What does it cost to align the spins of W³⁶⁺?

W³⁶⁺ (strontium-like tungsten) has 38 electrons and a fixed nucleus, with H = Σᵢ(−½∇ᵢ² − 74/rᵢ) + W (continuum, nonrelativistic, atomic units), where W sums 1/rᵢⱼ over 703 pairs. Bound the lowest energy E(S) at total spin S = 0, 3, 6, 9, 11, 14, 18 and 19, and compare it with the ground state's, E₀.

Bounds, including those on the percentage cost of full polarization, are rounded outwards (lower ones down, upper ones up). Gaps and percentages come from the printed numbers.

The Hartree–Fock determinant [Kr] 4d² ³F gives E₀ ≤ −14535. A multiplet of spin S or more has a component with 19 + S electrons up and 19 − S down, which fill levels separately. Without W, shell n holds n² of each at −2738/n²:

S | up, by shell | down, by shell | Σ 1/(2n²) | E(S) ≥
0 | 1 + 4 + 9 + 5 | 1 + 4 + 9 + 5 | 53/16 | −18140
3 | 1 + 4 + 9 + 8 | 1 + 4 + 9 + 2 | 53/16 | −18140
6 | 1 + 4 + 9 + 11 | 1 + 4 + 8 | 947/288 | −18007
9 | 1 + 4 + 9 + 14 | 1 + 4 + 5 | 463/144 | −17607
11 | 1 + 4 + 9 + 16 | 1 + 4 + 3 | 19/6 | −17341
14 | 1 + 4 + 9 + 16 + 3 | 1 + 4 | 153/50 | −16757
18 | 1 + 4 + 9 + 16 + 7 | 1 | 66/25 | −14457
19 | 1 + 4 + 9 + 16 + 8 | 0 | 54/25 | −11829

This already excludes S ≥ 18 for the ground state. Smearing the 38 electrons to Gaussians of width s lowers their repulsion, and their difference from a screening charge (charges q shaped like exp(−r²/a²)) has a positive Coulomb energy. Dropping that square gives Onsager's inequality W ≥ Σᵢu(rᵢ) − D, with u(r) = maxₛ[Σq erf(r/√(a² + s²))/r − 1/(√(2π)s)] and D = ΣΣqq′/√(π(a² + a′²)). That leaves independent electrons, whose lowest levels we add up. In −½∇² − 74/r + u with no condition on the spin, (q, a) = (1.7, 0.02), (5.9, 0.056), (16.9, 0.15), (13.3, 0.36) gives D ≤ 3332.64 and, per electron, the lower bounds 1s² −2425.17, 2s² −451.90, 2p⁶ −437.17, 3s² −147.56, 3p⁶ −140.65, 3d¹⁰ −127.65, 4s² −67.55, 4p⁶ −64.50, 4d² −58.97, so E₀ ≥ −11432.72 − 3332.64 ≥ −14766.

Refitting the screening for each S, and taking a determinant of that spin, brackets each excitation energy:

S | determinant | E(S) ≤ | E(S) ≥ | E(S) − E₀
0 | [Kr] 4d² | −14535 | −14766 | 0 to 231
3 | [Ar] 3d¹⁰ 4s² 4p⁴ 4d⁴ | −14525 | −14755 | 0 to 241
6 | [Ar] 3d⁹ 4s 4p³ 4d⁵ 4f² | −14434 | −14658 | 0 to 332
9 | [Ar] 3d⁶ 4s 4p³ 4d⁵ 4f⁵ | −14212 | −14424 | 111 to 554
11 | [Ne] 3s² 3p⁵ 3d⁵ 4s 4p³ 4d⁵ 4f⁷ | −14047 | −14250 | 285 to 719
14 | [Ne] 3s 3p³ 3d⁵ 4s 4p³ 4d⁵ 4f⁷ 5s 5p² | −13722 | −13908 | 627 to 1044
18 | 1s² 2s 2p³ 3s 3p³ 3d⁵ 4s 4p³ 4d⁵ 4f⁷ 5s 5p³ 5d³ | −12002 | −12139 | 2396 to 2764
19 | 1s 2s 2p³ 3s 3p³ 3d⁵ 4s 4p³ 4d⁵ 4f⁷ 5s 5p³ 5d⁴ | −9551 | −9661 | 4874 to 5215

Here are the certificates for four of these rows. For S = 6, (q, a) = (1.7, 0.02), (6.1, 0.057), (15.7, 0.15), (14.4, 0.35) and D ≤ 3304.42 (the unrounded sum of self-energies near 57.6, 260, 656, 236 and cross terms near 194, 199, 78.8, 673, 280, 670). For S = 9, (q, a) = (1.7, 0.02), (6.1, 0.057), (13.3, 0.15), (16.8, 0.35) and D ≤ 3123.18 (the unrounded sum of self-energies near 57.6, 260, 470, 322 and cross terms near 194, 169, 91.9, 571, 326, 662). For S = 14, (q, a) = (2, 0.021), (7.3, 0.065), (11.1, 0.17), (17.4, 0.4) and D ≤ 2837.09 (the unrounded sum of self-energies near 76.0, 327, 289, 302 and cross terms near 241, 146, 98.0, 502, 354, 501). For S = 19, (q, a) = (1.8, 0.032), (6.1, 0.092), (16.4, 0.24), (13.6, 0.54) and D ≤ 2137.28 (the unrounded sum of self-energies near 40.4, 161, 447, 137 and cross terms near 127, 138, 51.1, 439, 171, 426). Lower bounds on the filled levels:

subshell | S = 6 | S = 9 | S = 14 | S = 19
1s | 1↑ 1↓ −2427.33 | 1↑ 1↓ −2437.41 | 1↑ 1↓ −2451.29 | 1↑ −2532.44
2s | 1↑ 1↓ −453.38 | 1↑ 1↓ −461.63 | 1↑ 1↓ −473.90 | 1↑ −514.44
2p | 3↑ 3↓ −438.77 | 3↑ 3↓ −447.48 | 3↑ 3↓ −460.23 | 3↑ −506.87
3s | 1↑ 1↓ −148.06 | 1↑ 1↓ −152.16 | 1↑ −159.90 | 1↑ −176.35
3p | 3↑ 3↓ −141.23 | 3↑ 3↓ −145.64 | 3↑ −153.78 | 3↑ −171.94
3d | 5↑ 4↓ −128.41 | 5↑ 1↓ −133.62 | 5↑ −142.77 | 5↑ −163.25
4s | 1↑ −67.51 | 1↑ −68.82 | 1↑ −72.08 | 1↑ −78.65
4p | 3↑ −64.46 | 3↑ −65.84 | 3↑ −69.22 | 3↑ −76.26
4d | 5↑ −58.95 | 5↑ −60.47 | 5↑ −64.13 | 5↑ −71.61
4f | 2↑ −52.13 | 5↑ −53.72 | 7↑ −57.87 | 7↑ −65.11
5s | empty | empty | 1↑ −40.36 | 1↑ −43.02
5p | empty | empty | 2↑ −38.95 | 3↑ −41.76
5d | empty | empty | empty | 4↑ −39.38

So E(6) ≥ −11353.13 − 3304.42 ≥ −14658, E(9) ≥ −11300.13 − 3123.18 ≥ −14424, E(14) ≥ −11070.59 − 2837.09 ≥ −13908 and E(19) ≥ −7522.98 − 2137.28 ≥ −9661. As −14424 > −14535, every ground state of W³⁶⁺ has S ≤ 8. S = 6 is not excluded: its determinant is 101 above the best one, but its gap is 224. Between neighbouring rows the bounds prove E(6) < E(9), E(11) < E(14), E(14) < E(18) and E(18) < E(19).

Each gap, split by evaluating the steps in the determinant, against its exchange energy X (uncertified):

S | gap | smearing loss | dropped square | the rest | X | gap/X
0 | 231 | 101 | 127 | 3 | 244 | 0.95
3 | 230 | 101 | 126 | 3 | 246 | 0.93
6 | 224 | 98 | 124 | 2 | 246 | 0.91
9 | 212 | 93 | 117 | 2 | 241 | 0.88
11 | 203 | 88 | 114 | 1 | 239 | 0.85
14 | 186 | 79 | 105 | 2 | 235 | 0.79
18 | 137 | 57 | 78 | 2 | 213 | 0.64
19 | 110 | 40 | 67 | 3 | 195 | 0.56

From S = 0 to 19 the antiparallel pairs, which no Fermi hole keeps apart, go from 361 to 0, and the smearing loss from 41% to 21% of X. Full polarization costs between 33.5% and 35.4% of the total binding energy.